The monomer–dimer gas on a three-dimensional net with coordination 3, 5 and 6

The infinite net has sites A, B and C in each cell (r₁,r₂,r₃). The bonds are A–B(−1,0,0), A–C, A–C(0,0,−1), B–B(0,0,1), B–C, B–C(0,1,0), C–C(0,0,1) and their translates, where a bare letter means cell 0. Dimers cover bonds, no two sharing a site, with activity z = 1/4. Bound the pressure p = lim (ln Z)/N per site.

Bounds are rounded outwards (lower ones down, upper ones up). Gaps and percentages come from the printed numbers.

By Heilmann–Lieb the matching polynomial's roots are real, with squares x ≤ 4(6 − 1) = 20. So p is the mean of g(x) = ½ ln(1 + (1/4)x), whose derivatives alternate in sign. By Godsil, ⟨xᵏ⟩ counts closed walks of length 2k on the tree of self-avoiding paths.

From A, the paths of 1, 2, … steps number 3, 14, 56, 206, 748, and the closed walks of 2, 4, … steps 3, 3² + 4 + 2×5 = 23, 3³ + 2×3×14 + 4² + 2×5² + 56 = 233, then 2667 and 32633.
From B, the paths of 1, 2, … steps number 5, 20, 78, 280, 1014, and the closed walks of 2, 4, … steps 5, 5² + 2 + 2×4 + 2×5 = 45, 5³ + 2×5×20 + 2² + 2×4² + 2×5² + 78 = 489, then 5825 and 73167.
From C, the paths of 1, 2, … steps number 6, 22, 78, 294, 1086, and the closed walks of 2, 4, … steps 6, 6² + 2×2 + 2×4 + 2×5 = 58, 6³ + 2×6×22 + 2×2² + 2×4² + 2×5² + 78 = 648, then 7794 and 98094.
With one ring of 3 bonds per cell, the mean first departs from that on the tree of all non-reversing paths at k = 3: 1376/3 − 6×1/3 = 1370/3.

For k = 0, 1, …, the moments mₖ = ⟨xᵏ⟩ begin 1, 14/3, 42, 1370/3, 16286/3, 203894/3, 880206, 11675664. The means of (20 − x)xᵏ begin 46/3, 154/3, 1150/3, 11114/3, 121826/3, 1437262/3.

A Gauss, Radau or Lobatto rule replaces the spectrum by a few weighted nodes with the same moments up to order K, fixing none, one or both ends of x's range as nodes. The others are the roots of a polynomial that is orthogonal under the weight which vanishes at those ends. The rule integrates a Hermite interpolant of g, whose remainder has one sign, so rules with a node at 0 give lower bounds and the others upper bounds.
K = 1: Lobatto gives (23/30) g(0) + (7/30) g(20), so p ≥ 0.209.
   Gauss gives g(14/3), so p ≤ 0.387.
K = 2: Radau gives (13/27) g(0) + (14/27) g(9), so p ≥ 0.305.
   Radau gives 0.9208 g(77/23) + (91/1149) g(20) ≈ 0.280 + 0.071, so p ≤ 0.351.
K = 3: Lobatto gives 0.4230 g(0) + 0.54851 g(575/77) + 0.02853 g(20) ≈ 0 + 0.2889 + 0.0256, so p ≥ 0.314.
   Gauss, from the roots of 91x² − 1173x + 1652, gives 0.6839 g(1.609) + 0.3161 g(11.28) ≈ 0.116 + 0.212, so p ≤ 0.328.
K = 4: Radau, from the roots of 413x² − 6923x + 21892, gives 0.3166 g(0) + 0.46951 g(4.2293) + 0.21391 g(12.533) ≈ 0 + 0.16935 + 0.15178, so p ≥ 0.3211.
   Radau, from the roots of 456x² − 5221x + 6079, gives 0.631517 g(1.315) + 0.358177 g(10.134) + 0.0103063 g(20) ≈ 0.0898 + 0.2261 + 0.0092, so p ≤ 0.3251.
K = 5: Lobatto, from the roots of 48632x² − 747513x + 2072363, gives 0.2906 g(0) + 0.45520 g(3.6293) + 0.2505 g(11.74) + 0.003681 g(20) ≈ 0 + 0.14696 + 0.17158 + 0.00330, so p ≥ 0.3218.
   Gauss, from the roots of 20792x³ − 428529x² + 2133319x − 1452284, gives 0.5078 g(0.8062) + 0.3373 g(6.524) + 0.15487 g(13.280) ≈ 0.04662 + 0.16315 + 0.11331, so p ≤ 0.3231.
K = 6: Radau, from the roots of 363071x³ − 8887546x² + 60796196x − 99811213, gives 0.2361 g(0) + 0.39277 g(2.4030) + 0.253975 g(8.31141) + 0.11711 g(13.764) ≈ 0 + 0.09239 + 0.14276 + 0.08730, so p ≥ 0.32245.
   Radau, from the roots of 9034624x³ − 173799864x² + 784931809x − 465662307, gives 0.47629 g(0.69689) + 0.33838 g(5.8096) + 0.184021 g(12.7306) + 0.001310 g(20) ≈ 0.038248 + 0.151775 + 0.131662 + 0.001174, so p ≤ 0.32286.

Gaps are relative to the last row's midpoint, p ≈ 0.323, and some odd K are skipped.
K | p ≥ | p ≤ | gap/p
6 | 0.32245 | 0.32286 | 0.13%
7 | 0.32252 | 0.32266 | 0.043%
8 | 0.322592 | 0.322637 | 0.014%
10 | 0.3226077 | 0.3226129 | 0.0016%
12 | 0.32260943 | 0.32261005 | 0.00019%
These rules and 12 exact moments took 1 s. The Mayer series begins 7/12 − 21/32 + 685/576 − 8143/3072 ≈ −1.534, with growing terms. Over a range of z, K = 8 gives:
z | p ≥ | p ≤
1/16 | 0.116952 | 0.116953
1/8 | 0.200664 | 0.200666
1/4 | 0.322592 | 0.322637
1/2 | 0.48507 | 0.48561
1 | 0.6852 | 0.6887
5/2 | 0.995 | 1.014

The covered share of the sites is ρ = ⟨zx/(1 + zx)⟩. Its derivatives in x alternate too, and the rules without the top node are Padé approximants. These are the first few.
ρ ≤ 14z/(3 + 14z) ≤ 0.5385
ρ ≥ 14z/(3 + 27z) ≥ 0.3589
ρ ≤ (1274z + 4956z²)/(273 + 3519z + 4956z²) ≤ 0.4296
ρ ≥ (5782z + 44884z²)/(1239 + 20769z + 65676z²) ≥ 0.4034
ρ ≤ (291088z + 3379614z² + 4356852z³)/(62376 + 1285587z + 6399957z² + 4356852z³) ≤ 0.4134
K = 12 gives 0.4106171 ≤ ρ ≤ 0.4106244. The Bethe approximation, which ignores rings, gives p ≈ 0.32288, and that lies 0.084% of p above the upper bound.